Certified correlations of a spin-(½, ½, 1) Heisenberg strip with three sites, one square and one pendant spin per cell

Each cell n ∈ ℤ has spins aₙ, bₙ and cₙ of lengths ½, ½ and 1 (ħ = 1), and

H = Σₙ [aₙ·bₙ + aₙ·aₙ₊₁ + bₙ·cₙ + bₙ·bₙ₊₁].

Bound the mean of O = bₙ·cₙ, averaged over n, in every ground state, and then other correlations.

Bounds, including those on probabilities, are rounded outwards (lower ones down, upper ones up). Widths and probabilities come from the printed bounds.

The spectrum of O runs from −1 to 0.5. A matrix-product state of bond dimension χ = 48 has energy at most U = −1.7517 per cell. A ground state of H is a trial state for H + tΣₙO, so if that operator's energy is at least L(t), then t⟨O⟩ ≥ L(t) − U.

For t = −1, that operator is the sum of the translates of

K = 0.5 a₁·b₁ + 0.5 a₂·b₂ + a₁·a₂ + b₁·b₂.

The cluster also holds c₁, which this operator leaves free but the sectors count. The sectors of K begin at −0.75 for total spin 0, −(3 + 2√3)/4 ≈ −1.61603 for 1, −0.75 for 2 and 0.75 for 3. So ⟨O⟩ ≤ (−1.617 + 1.7517)/(−1) ≤ −0.134.

Averaged over translations, any state's density matrix on the consecutive sites a₁, b₁, c₁, a₂, b₂, c₂, a₃, b₃, c₃ (written a₁…c₃) has equal marginals on its first and last six spins. Minimizing the energy over all such matrices, at round values of t picked with hindsight from the optimization below, gives:

t | L(t) | ⟨O⟩
−1 | −1.251 | ≤ −0.500
−0.5 | −1.420 | ≤ −0.663
−0.2 | −1.6325 | ≤ −0.596
0.5 | −2.235 | ≥ −0.967
1 | −2.700 | ≥ −0.949
2 | −3.664 | ≥ −0.957

With t optimized for each side, and shown rounded, the interval closes as follows. Each row rests on separate certificates, which are not printed. At infinite t, H drops out, which leaves a bound on O alone, such as an end of its spectrum. Widths are fractions of the operator's spectral range.

best cluster tried of each length, by L(0) | L(0) | best t (lower, upper) | ⟨O⟩ | width | time
a₁…b₂ | −2.093 | ∞, −0.8596 | −1 to −0.146 | 57% | 0.07 s
a₁…c₂ | −2.093 | ∞, −0.8598 | −1 to −0.146 | 57% | 0.1 s
a₁…a₃ | −1.875 | 2.8, −0.61 | −0.980 to −0.477 | 34% | 0.1 s
a₁…b₃ | −1.822 | 1.72, −0.549 | −0.968 to −0.625 | 23% | 0.3 s
a₁…c₃ | −1.795 | 1.03, −0.435 | −0.949 to −0.668 | 19% | 1 s

Without any U, a₁…c₃ allows −1 to 0.5; with U = −1.24999 (χ = 1), −1 to 0.001; with U = −1.602 (χ = 2), −1 to −0.411; with U = −1.725 (χ = 4), −0.969 to −0.612; with U = −1.7441 (χ = 8), −0.956 to −0.651.

The same method bounds other means. The last two columns, from the density matrix that gives L(0) and from the trial state, are uncertified.

operator | spectral range | proved on a₁…c₃ | width | at L(0) | trial state
aₙ·bₙ | 1 | −0.406 to −0.128 | 28% | −0.272 | −0.292
aₙ·aₙ₊₁ | 1 | −0.486 to −0.339 | 15% | −0.431 | −0.389
bₙ·cₙ | 1.5 | −0.949 to −0.668 | 19% | −0.836 | −0.836
bₙ·bₙ₊₁ | 1 | −0.356 to −0.140 | 22% | −0.256 | −0.235
cₙ·aₙ₊₁ | 1.5 | −0.640 to −0.118 | 35% | −0.402 | −0.415
aₙ·cₙ | 1.5 | 0.161 to 0.493 | 22% | 0.390 | 0.421
bₙ·aₙ₊₁ | 1 | 0.080 to 0.244 | 16% | 0.187 | 0.184
cₙ·bₙ₊₁ | 1.5 | 0.273 to 0.494 | 15% | 0.434 | 0.401
cₙ·cₙ₊₁ | 3 | −1.368 to −0.556 | 27% | −1.217 | −1.071

These averages over n have consequences. The spins aₙ and aₙ₊₁ are entangled for at least some n, as −0.339 < −0.25, the limit for separable states, and form a singlet with mean probability 58.9 to 73.6%. The spins bₙ and cₙ are entangled for at least some n, as −0.668 < −0.5.